Barta's bound for the XY model on a polyhedron of 4 triangles and 8 quadrilaterals

For 12 spins 1/2, H = Σ (−SᵢˣSⱼˣ − SᵢʸSⱼʸ) over 22 bonds: the path 1–2–…–12, 1–4, 1–5, 2–6, 3–6, 3–11, 4–12, 5–8, 7–9, 7–11, 8–12, 10–12. Bound the lowest energy E with total Sᶻ = 0, and the step from E to the lowest energy with Sᶻ = 1.

Bounds are rounded outwards (lower ones down, upper ones up) unless marked “about”, and the stars' minima are rounded down. Errors and the step's range come from the printed bounds.

Every exchange element is −1/2, though the graph has odd loops, so E ≥ min Hψ/ψ for any ψ > 0 on the 924 configurations with 6 spins down. If a counts antiparallel bonds, ψ = 1 has Hψ/ψ = −0.5a. As a is at most 18 and averages 22×2×6×6/(12×11) = 12, −9 ≤ E ≤ −6.000.

Take ψ = tᵃ with t = 1.1. Exchanging an antiparallel bond's spins adds −½t^(the change in a) to the diagonal energy. The worst configuration at each a:
a | configurations | down spins of the worst | Hψ/ψ
18 | 8 | {1,4,6,8,9,11} | −½(2 + 3t⁻² + 4t⁻³ + 6t⁻⁴ + 3t⁻⁶) ≥ −6.639
16 | 40 | {1,3,4,7,8,10} | −½(5 + 2t⁻¹ + 4t⁻² + 4t⁻³ + t⁻⁴) ≥ −6.907
15 | 64 | {1,2,3,7,8,10} | −½(3t + 3 + t⁻¹ + 4t⁻² + 3t⁻³ + t⁻⁴) ≥ −6.726
14 | 88 | {1,3,5,8,9,11} | −½(2t² + 6 + 4t⁻¹ + 2t⁻²) ≥ −6.855
13 | 160 | {1,3,4,7,9,10} | −½(t³ + 2t² + 2t + 4 + 2t⁻¹ + 2t⁻²) ≥ −6.712
12 | 214 | {1,3,4,7,9,11} | −½(6t² + 4t + 2) ≥ −6.830
11 | 144 | {3…7,9} | −½(t⁴ + t³ + 3t² + 3t + 2 + t⁻¹) ≥ −6.318
10 | 80 | {1,2,3,4,9,10} | −½(4t³ + 4t² + 2t) ≥ −6.182
9 | 80 | {1,2,5,7,8,9} | −½(t⁶ + 2t⁴ + 2t³ + t² + 2 + t⁻¹) ≥ −5.741
8 | 44 | {1,4,5,7,8,9} | −½(6t⁴ + 2t²) ≥ −5.603
4 | 2 | {1…6} | −½(4t⁶) ≥ −3.544
So E ≥ −6.907. Raising t worsens the row a = 12, and lowering it a = 16. Numerically, those values of a hold 20% and 11% of the true state's weight.

For comparison, a star of d bonds with Sᶻ = m has its lowest level at −Δ/4 − ½√((d+1)²/4 + (Δ² − 1)m²) if |m| ≤ (d − 1)/2, where Δ = 0 is the zz coupling. Its polarized states, at Δd/4, lie higher. H is half the sum of the stars of 3 and 4 bonds around every site, with the minima −4/4 and −½√(2.5² − 1×0.5²), so E ≥ ½(−4×1 − 8×1.225) = −6.9.

The eigenvector certifies −6.35414 ≤ E ≤ −6.35413. Barta's and Rayleigh's bounds, each optimized, with parameters counted after symmetry and errors relative to that upper end:
  tᵃ (1 parameter): −6.867 (8.1%) and −6.302 (0.82%)
  a factor per bond (5 parameters): −6.769 (6.5%) and −6.318 (0.57%)
  + pairs at distance 2 (9 parameters): −6.481 (2.0%) and −6.3520 (0.034%)
  + all pairs (10 parameters): −6.470 (1.8%) and −6.3521 (0.032%)
Rayleigh's best t is about 1.143, and at its unrounded value Barta's bound is about −7.2.

With 5 spins down, such functions give [−6.281, −6.1648]. So by them alone the step lies between −6.281 + 6.3521 = 0.0711 and −6.1648 + 6.47 = 0.3052. That sector's eigenvector certifies [−6.16656, −6.16655], and the two eigenvectors narrow the difference to [0.18757, 0.18759].